Delsarte–Yudin bounds for 8 axes on ℝP³ with the double-Gaussian potential exp(−2.5r²) − 0.5 exp(−7.5r²)

N = 8 undirected axes in ℝ⁴ act as classical particles. Two at an angle θ have the distance r = sin θ. (As unit quaternions they are orientations of a rigid body, and θ is half the rotation angle.) The energy E sums exp(−2.5r²) − 0.5 exp(−7.5r²) over all 28 pairs, and E₀ is its minimum. Particles may coincide.

Bounds, including those on the energy's second difference in N, are rounded outwards (lower ones down, upper ones up). Gaps and the slack on the trial come from the printed bounds.

Write exp(−2.5r²) − 0.5 exp(−7.5r²) as f(t), with t = cos²θ. The zonal polynomials of ℝP³ are P₁ = (4t − 1)/3, P₂ = (16t² − 12t + 1)/5, P₃ = (64t³ − 80t² + 24t − 1)/7, P₄ = (256t⁴ − 448t³ + 240t² − 40t + 1)/9, P₅ = (1024t⁵ − 2304t⁴ + 1792t³ − 560t² + 60t − 1)/11, … By the addition theorem, each structure factor S_k = 1 + (1/4) Σ_pairs P_k(t) is a sum of squares. For h = Σ c_k P_k,
E = 32 c₀ − 4 h(1) + Σ_pairs (f − h) + 4 Σ_(k≥1) c_k S_k,
so E₀ ≥ 32 c₀ − 4 h(1) if h ≤ f and c₁, c₂, … ≥ 0. Numerically f = 0.178 + 0.359 P₁ + 0.107 P₂ − 0.0454 P₃ − 0.0547 P₄ − 0.0288 P₅ − 0.0109 P₆ + … The negative P₃ term rules out h = f.

Linear programs find h, and interval arithmetic proves h ≤ f. The dual optimum (uncertified) gives a particle w partners at each contact point t, and its first negative S_k shows the least degree worth trying next.
degree | t (w) with w ≥ 0.01 | f(t) | lower bound | next S_k ≤ −0.002 (k ≤ 20) | seconds
1 | 0.143 (7) | 0.117 | 3.2623 | – | 0.04

The best of 300 descents has, numerically, 2 kinds of site (4 + 4). Its pairs lie at t = 0.068 (×6), 0.122 (×6), 0.155 (×12), 0.262 (×4), where f = 0.09681, 0.1108, 0.1200, 0.1560 (at the unrounded t). Its S_k start 0.016, 0.52, 1.8, 0.40, 1.2, 1.1. Its verified energy gives 3.2623 ≤ E₀ ≤ 3.3098. Random positions average 4.976, so the correlation energy (the amount that the upper bound saves) is 1.666. Relative to the correlation energy, the gap is 2.9% at degree 1.

A short certificate is exactly
h = 0.1472 + 0.215 P₁,
with h ≤ f proved on 8 subintervals. It has h(1) = 0.3622 against f(1) = 0.5, so E₀ ≥ 3.2616. Its slack on the trial is 0.0482. From unrounded values, S₁ supplies 28.4% of that. The table shares out the rest, assigning the trial's pairs to the nearest local minimum of f − h.
t | P₁ | f | h | pairs | share of slack
0.142 | −0.144 | 0.1163 | 0.1162 | 28 | 71.6%
1 | 1 | 0.5000 | 0.3622 | 0 | 0%

The same h gives E₀ ≥ 0.0736N² − 0.1811N for every N.
N | lower | upper
6 | 1.5630 | 1.5883
7 | 2.3387 | 2.3723
8 | 3.2616 | 3.3098
9 | 4.3317 | 4.3956
10 | 5.5490 | 5.5922
With the best bounds for 8, this puts E₀(9) − 2E₀(8) + E₀(7) between 0.05 and 0.25.